Moment hierarchy for the spin-1/2 Heisenberg model on a partly bond-decorated Union Jack lattice, J = (1, 1, 1)

Spins 1/2 sit on the infinite Union Jack lattice with an extra site on each bond of one kind. Its 2D cell has six sites (A, B, C1 to C4), and A(1,0) is A shifted by (1,0) cells. Each cell's ten bonds form three symmetry classes:
class 1, J₁ = 1: A–A(1,0), A–A(0,1) (original bonds, making a connected net)
class 2, J₂ = 1: A–C1, A–C2, A–C3, A–C4(1,−1) (making four-arm stars)
class 3, J₃ = 1: B–C1, B–C2(0,1), B–C3(−1,0), B–C4 (making four-arm stars)
H = Σ J Sᵢ·Sⱼ counts each bond once, with ħ = 1. Bound the ground-state energy per site, e.

Bounds and proved ranges are rounded outwards (lower ends down, upper ends up), and a tiny safety margin can shift even round values. Gaps and percentages come from the printed numbers.

Let c₁, c₂, c₃ be the means of ⟨S·S⟩ over each class. Then e = (1/3)c₁ + (2/3)c₂ + (2/3)c₃. Squares give a first bound. Their four-spin terms cancel by S×S = iS, and an unbonded pair is given its extreme S·S.
Let S be A's spin, and L₁ the sum over A(1,0), A(−1,0), A(0,1), A(0,−1) and L₂ the sum over C1, C2, C3, C4(1,−1). For U = −3.77 S − 0.23 L₁ − 0.5 L₂ + iS×(0.46 L₁ + L₂) and V = 1.89 + S·(0.46 L₁ + L₂),
  0 ≤ U†·U + V² = 14.231775 + 6.5182 S·L₁ + 13.09 S·L₂ + 0.2116 L₁² + 0.92 L₁·L₂ + L₂².
On average S·L₁ = 4c₁, S·L₂ = 4c₂, L₁² ≤ 6, L₁·L₂ ≤ 4 and L₂² ≤ 6, so 26.0728 c₁ + 52.36 c₂ ≥ −25.181375.
Let S be B's spin, and L₃ the sum over C1, C2(0,1), C3(−1,0), C4. For U = −3S − 0.5 L₃ + iS×L₃ and V = 1.5 + S·L₃,
  0 ≤ U†·U + V² = 9 + 10S·L₃ + L₃².
On average S·L₃ = 4c₃ and L₃² ≤ 6, so 40c₃ ≥ −15.
Multiplying by 0.01273 and 1/60 and adding gives e ≥ −0.57056 + R, with the remainder R = 0.00143 c₁ + 0.00013 c₂ (rounded away from zero). Since c₁ ≥ −3/4 and c₂ ≥ −3/4, R ≥ −0.00117. So e ≥ −0.5718.

Any state bounds e from above. These repeat a unit along the given cell vectors, perhaps with commuting or disjoint gates on top, so that interval arithmetic can evaluate them on the infinite lattice.
optimized unit | repeated by | e ≤
twelve unentangled spins | (1,1) (1,−1) | −0.3370
twelve spins with 20 commuting gates exp(−iθSᶻSᶻ), one a bond, in local axes | (1,1) (1,−1) | −0.4487
one 12-site cluster | (1,1) (1,−1) | −0.4297
one 16-site and one 8-site cluster joined by five 4-site gates | (2,−2) (1,1) | −0.4580

The matrix ⟨P†Q⟩ over any list of operators is positive semidefinite in every state. A ground state averaged over symmetries keeps its energy, so entries can be equated under translations and 8 point operations, and many vanish or coincide by spin symmetries and time reversal. Optimizing over the remaining entries, or moments, is a semidefinite program, whose dual certificate is verified in interval arithmetic. Lists are centred on A, B and C1, with 1 included, and reach is the sum of an operator's sites' distances from the centre, in bonds. For example, with A, A(1,0), C1 as sites 0 to 2, the matrix's real part, summed over components, includes
P \ Q | S₀ | S₁ | S₂ | iS₀×S₁ | iS₀×S₂
S₀ | 3/4 | c₁ | c₂ | −c₁ | −c₂
S₁ | c₁ | 3/4 | ⟨S₁·S₂⟩ | c₁ | 0
S₂ | c₂ | ⟨S₁·S₂⟩ | 3/4 | 0 | c₂
iS₀×S₁ | −c₁ | c₁ | 0 | 3/8 − (1/2)c₁ | (1/2)⟨S₁·S₂⟩
iS₀×S₂ | −c₂ | 0 | c₂ | (1/2)⟨S₁·S₂⟩ | 3/8 − (1/2)c₂

rung | operators added (how many at each centre) | moments | e ≥ | relative gap to −0.4580 | uncertified c₁, c₂, c₃ | seconds
1 | Sᵢ to reach 1 (9+5+3) | 12 | −1.2501 | 173% | −0.75, −0.75, −0.75 | <0.1
2 | Sᵢ to reach 2 (37+9+13) | 56 | −1.0113 | 121% | −0.61, −0.61, −0.61 | <0.1
3 | Sᵢ·Sⱼ on bonds to reach 4 (48+12+14) | 145 | −0.6879 | 50% | −0.35, −0.43, −0.43 | <0.1
4 | Sᵢ×Sⱼ on bonds to reach 4 (48+12+14) | 322 | −0.5331 | 16% | −0.23, −0.33, −0.36 | 0.2
5 | rank-2 SᵢSⱼ on bonds to reach 4 (48+12+14) | 322 | −0.5331 | 16% | −0.23, −0.33, −0.36 | 0.2
6 | products of spins two steps apart to reach 2 (168+30+33) | 1222 | −0.5041 | 10% | −0.20, −0.31, −0.34 | 2
7 | three-spin products to reach 2 (112+24+4) | 1222 | −0.5003 | 9.2% | −0.19, −0.31, −0.34 | 3
8 | Sᵢ to reach 3 (89+29+38); Sᵢ·Sⱼ on bonds to reach 5 (112+32+44); Sᵢ×Sⱼ on bonds to reach 5 (112+32+44); rank-2 SᵢSⱼ on bonds to reach 5 (112+32+44); products of spins two steps apart to reach 3 (216+54+45); three-spin products to reach 4 (256+40+44) | 4373 | −0.4908 | 7.2% | −0.19, −0.31, −0.34 | 37
Rank 2 is the symmetric traceless part of the tensor product, and pairs two steps apart get all three products. Three-spin products live on connected triples, as Sᵢ(Sⱼ·Sₖ) and Sᵢ·(Sⱼ×Sₖ). The levels of a four-arm star require 4c₂ ≥ −1.5, but rungs 1, 2 and 3 have −3.00, −2.44 and −1.72. Rung 4 has −1.32.

Starting from rung 7's −0.5003, each group of operators is either dropped or extended by one shell, and the extensions' gains were used to choose rung 8:
operators | e ≥ if dropped | next reach (how many) | moments | e ≥ if extended
Sᵢ | −0.5063 | 3 (89+29+38) | 1688 | −0.4979
Sᵢ·Sⱼ on bonds | −0.5007 | 5 (112+32+44) | 1711 | −0.4991
Sᵢ×Sⱼ on bonds | −0.5059 | 5 (112+32+44) | 2190 | −0.4968
rank-2 SᵢSⱼ on bonds | −0.5003 | 5 (112+32+44) | 2679 | −0.5003
products of spins two steps apart | −0.5142 | 3 (216+54+45) | 1614 | −0.4972
three-spin products | −0.5041 | 3 (240+40+44) | 1222 | −0.4962
Dropping products of spins two steps apart costs most, 0.0139 or 33% of that rung's gap. Of the extensions that were run, that of three-spin products gains most, 0.0041 or 9.7% of that rung's gap. Adding Sᵢ·Sⱼ on bonds gained 0.3234 at first, but only 0.0004 of that is lost by dropping them now.

Rung 8 raises the −0.5718 worked out above to −0.4908, with a separate certificate that isn't printed. So −0.4908 ≤ e ≤ −0.4580, which is 0.1210 to 0.1538 below the unentangled state's −0.3370. Minimizing and maximizing a mean under rung 7 and e ≤ −0.4580 bounds it too.
symmetry-averaged mean | rung 8, uncertified | best trial state | proved range
c₁ | −0.186 | −0.127 | −0.339 to 0.089
c₂ | −0.307 | −0.297 | −0.372 to −0.159
c₃ | −0.336 | −0.327 | −0.373 to −0.236
S·S on A–B (2 steps) | 0.070 | not run | −0.066 to 0.181
S·S on A–C1(1,0) (2 steps) | 0.050 | not run | −0.175 to 0.208
S·S on A–C4 (3 steps) | −0.159 | not run | −0.392 to 0.208
S·S on A–C1(1,1) (3 steps) | −0.142 | not run | not run
S·S on A–C4(−1,0) (4 steps) | 0.063 | not run | not run

At other values of J₃, rung 7 and a state with commuting gates, its repeating unit and angles chosen afresh for each row, give these bounds, beside the rung's uncertified means:
J₃ | e ≥ | e ≤ | relative gap | c₁ | c₂ | c₃ | S·S on A–B
0.25 | −0.3414 | −0.3175 | 7.5% | −0.22 | −0.33 | −0.28 | 0.06
0.5 | −0.3911 | −0.3524 | 11% | −0.21 | −0.32 | −0.31 | 0.06
0.75 | −0.4444 | −0.3979 | 12% | −0.20 | −0.32 | −0.33 | 0.07
1.25 | −0.5580 | −0.5024 | 11% | −0.18 | −0.31 | −0.35 | 0.08
1.5 | −0.6166 | −0.5580 | 11% | −0.18 | −0.31 | −0.35 | 0.08
2 | −0.7351 | −0.6725 | 9.3% | −0.17 | −0.30 | −0.36 | 0.09